Exactly solvable pieces for the spin-1 Heisenberg model on the Cairo pentagonal lattice, J = (1, 2/3)

Spins 1 sit on the infinite Cairo pentagonal lattice (the dual of the tiling 3².4.3.4). Its 2D cell has six sites (A1, A2, B1 to B4), and B2(0,−1) is B2 shifted by (0,−1) cells. Each cell's ten bonds form two symmetry classes:
class 1, J₁ = 1: A1–B1, A1–B2(0,−1), A1–B3, A1–B4, A2–B1(1,0), A2–B2, A2–B3, A2–B4(1,1) (making a connected net)
class 2, J₂ = 2/3: B1–B2, B3–B4(1,0) (making dimers)
H = Σ J Sᵢ·Sⱼ counts each bond once, with ħ = 1. Bound the ground-state energy per site, e.

Decimal bounds are rounded outwards (lower ones down, upper ones up). Gaps and percentages come from the printed numbers.

Let cₖ be the mean of ⟨S·S⟩ over class k. The classes have 4/3 and 1/3 bonds per site, so e = (4/3)c₁ + (2/9)c₂. An operator inequality on a small piece, averaged over its symmetry copies, constrains c₁ and c₂ in any state. Minimizing e under such constraints gives a lower bound. A piece's sites are numbered as listed, and a sum of spins shares its letter with its quantum number.

Single bonds allow −2 ≤ c₁, c₂ ≤ 1, so e ≥ −28/9, with the optimum c = (−2, −2).

Stars.
(a) On the three-arm star {B1, A1, B2, A2(−1,0)}, K = S₂+S₃+S₄ and T = S₁+K give S₁·K = (1/2)T(T+1) − (1/2)K(K+1) − 1, with minimum −4 at (K, T) = (3, 2) (next −3 at (2, 1), then −2 at (1, 0)). Its bonds 1–2, 1–4 (class 1) and 1–3 (class 2) give 2c₁ + c₂ ≥ −4, which the last optimum's −6 violates.
(b) On the four-arm star {A1, B1, B3, B4, B2(0,−1)}, K = S₂+S₃+S₄+S₅ and T = S₁+K give S₁·K = (1/2)T(T+1) − (1/2)K(K+1) − 1, with minimum −5 at (K, T) = (4, 3) (next −4 at (3, 2), then −3 at (2, 1)). Its four bonds of class 1 give 4c₁ ≥ −5, which the last optimum's −8 violates.
By (a) and (b), e = (2/9)(2c₁ + c₂) + (2/9)(4c₁) ≥ −8/9 − 10/9 = −2, now at c = (−5/4, −3/2).

Trial states give upper bounds.
Point the spins in a plane, with A1 at 0°, A2 at 90°, B1 at 135°, B2 at 315°, B3 at 225°, B4 at 225°, and turn them by 180° and 180° per cell along the two axes. Then c₁ = cos 135° and c₂ = cos 180°, so e ≤ −1.1650.
Put B1, B2, B3 and B4 down and A1 and A2 up in every cell. Then 8 of 8 and 0 of 2 bonds are antiparallel, so c = (−1, 1) and e ≤ −10/9 < −1.1111.
On each antiparallel bond, with i up and j down, now apply exp(−2iθ SˣᵢSʸⱼ), and write s = sin θ, u = cos θ. These gates commute, and a partner of spin S shortens a site's mean spin by u^(2S). Summing 2S over a site's partners gives m = 8 (A1, A2) and 4 (B1, B2, B3, B4). With g = uᵐ⁻¹, a gated bond's ⟨S·S⟩ is multiplied by gᵢgⱼ + s(gᵢ + gⱼ), and any other's by u^(2S) for each partner that its ends don't share:
  c₁ = −u¹⁰ − su³ − su⁷
  c₂ = u⁸
At s = 0.2, c ≈ (−1.1769, 0.8493) and e ≤ −1.3804.
Or isolate the two-arm stars {A1, B1, B4} and {A2, B2, B3}, repeated in every cell. Rotation-averaged ground states make all other bonds vanish. On {A1, B1, B4}, K = S₂+S₃ and T = S₁+K give S₁·K = (1/2)T(T+1) − (1/2)K(K+1) − 1, with minimum −3 at (K, T) = (2, 1). So e ≤ (−2 × 3)/6 = −1.

Each row keeps the pieces above it, except in the last column. Gaps run from the exact fractions above to the −1.3804 of the gated state, relative to its magnitude.
pieces added | inequalities kept for these pieces (the strongest for each left side) | e ≥ | gap | e ≥ from these and single bonds
single bonds | 4 | −3.1112 | 125% | −3.1112
stars | 3 | −2.0000 | 45% | −2.0000
Of the inequalities kept in all rows together, one isn't printed above, as no bound in the table needs it.

So −2.0000 ≤ e ≤ −1.3804. The gated state leaves slack 2.4955 in (a) and 0.2924 in (b). Multiplied by 2/9 and 2/9, that is 90% and 10% of the gap of 0.6196. With e ≤ −1.3804, the inequalities above force −1.250 ≤ c₁ ≤ −0.701.